The head of the 1 ← 0 band of ²⁶Mg³⁵Cl⁻

For the ¹Σ⁺ state of ²⁶Mg³⁵Cl⁻, let ρ = r/(2.396 Å) > 0 be the scaled bond length and z = 1 − 1/ρ. At rotational quantum number J, in cm⁻¹,

H_J = 0.197(−d²/dρ² + J(J + 1)/ρ²) + V, V = 109000z² − 189000z³ − 3000z⁴ − 268000z⁵ + 2000000z⁶.

The constant B = 0.197 belongs to the reduced mass 14.907 u. V was fitted to CCSD(T)/def2-TZVPPD energies from 2.13 to 3.03 Å (rms error 1 cm⁻¹ about its unrounded minimum) and made to keep a single well outside that range; the rounded numbers define H_J.

Its eigenvalues are E(v, J), v = 0, 1, …. The R branch has lines R(J) = E(1, J + 1) − E(0, J). Find a J at which they stop rising and turn back, and prove it. All claims are about this model, not about experiment.

Bounds, including derived ones, are rounded outwards (lower ones down, upper ones up). Widths come from the rounded bounds, not all of which are printed.

An uncertified grid solution has rotational constants B₀ = 0.195907 and B₁ = 0.193704. With m = J + 1 the lines are then near 287.59 + 0.389611m − 0.002203m², highest at J ≈ 87.4. The centrifugal term −4Dm³, with D = 0.197²/109000 = 3.56×10⁻⁷, moves this to 80.9, and the grid's own lines peak at J = 79. A proof needs opposite signs for

R(79) − R(78) = E(1, 80) − E(1, 79) − E(0, 79) + E(0, 78),
R(80) − R(79) = E(1, 81) − E(1, 80) − E(0, 80) + E(0, 79).

Upper bounds alone decide neither. Sharp lower bounds up to v = 1 need a rough one on v = 2. Sturm's theorem gives V ≥ 57700(z + 0.007)² − 7 on z < 1. This Kratzer potential has the exact levels 57700·1.007²·(1 − g/n²) − 7, with g = 57700/0.197 = 292893.401 and n = v + ½ + √(g + (J + ½)²). Hence E(2, 78) ≥ 1719 (n = 549.359809), E(2, 79) ≥ 1748.8 (n = 549.504251), E(2, 80) ≥ 1779 (n = 549.650483) and E(2, 81) ≥ 1809.6 (n = 549.798503).

At J = 80, the 2 functions ρ^(716.2 + k) exp(−703ρ), k = 0, 1, have Ritz values θ = 1400.25, 1673.61, rounded up. The residuals (H − θᵢ)φᵢ of the Ritz vectors have the Gram matrix

G ≈ [71.38, −34.92; −34.92, 270.4].

The distances to 1779 are d = 378.8, 105.4. Lehmann's lower bounds are the eigenvalues of the matrix form of Temple's formula,

θᵢδᵢⱼ − Gᵢⱼ/√(dᵢdⱼ) ≈ [1400.05, 0.17; 0.17, 1671.04],

namely E(0, 80) ≥ 1400.05 and E(1, 80) ≥ 1671.04.

The table's first two rows take their upper bounds from ρ^716.2 to ρ^717.2, times exp(−703ρ), and each later row adds one power at either end. Widths of enclosures are relative to 2B = 0.394, the spacing of lines near the band's origin. Bounds that are not printed are kept to 7 decimals. Lehmann's times leave out optimizing the Kratzer potential and the exponents.

lower bounds | width of E(0, 80) | width of E(1, 80) | R(79) − R(78) | R(80) − R(79) | time
Kratzer | 9200% | 25800% | [−138, 138] | [−138, 138] | 200 ms
Lehmann, 2 functions | 51% | 652% | [−2.8, 2.8] | [−2.9, 2.8] | 20 ms
Lehmann, 4 functions | 0.84% | 627% | [−2.5, 2.5] | [−2.5, 2.5] | 20 ms
Lehmann, 6 functions | 0.086% | 2.0% | [−0.007, 0.010] | [−0.013, 0.005] | 30 ms
Lehmann, 8 functions | 0.00020% | 0.065% | [0.00115, 0.00163] | [−0.00445, −0.00387] | 40 ms
Lehmann, 10 functions | 2.5×10⁻⁵% | 0.0051% | [0.001391, 0.001431] | [−0.004158, −0.004117] | 40 ms
Lehmann, 12 functions | 2.5×10⁻⁵% | 2.5×10⁻⁵% | [0.0014110, 0.0014115] | [−0.0041374, −0.0041369] | 50 ms

Both signs are first decided with 8 functions. The last row gives

J | E(0, J) | E(1, J + 1) | R(J)
78 | [1339.3193184, 1339.3193185] | [1643.0412546, 1643.0412548] | [303.7219361, 303.7219364]
79 | [1369.5565391, 1369.5565392] | [1673.2798866, 1673.2798867] | [303.7233474, 303.7233476]
80 | [1400.1577584, 1400.1577585] | [1703.8769687, 1703.8769689] | [303.7192102, 303.7192105]

So the R branch of ²⁶Mg³⁵Cl⁻ turns back at J = 79, about 16.1 cm⁻¹ above the band's origin. The rigid estimate 87.4 is 8 lines too late, and the corrected one, 80.9, is 2 lines too late.

Gaps and ratios use the printed bounds unless stated. Intermediate decimals and uncertified values are each rounded from full precision, but the formula for the lines and both estimates of J use the printed constants.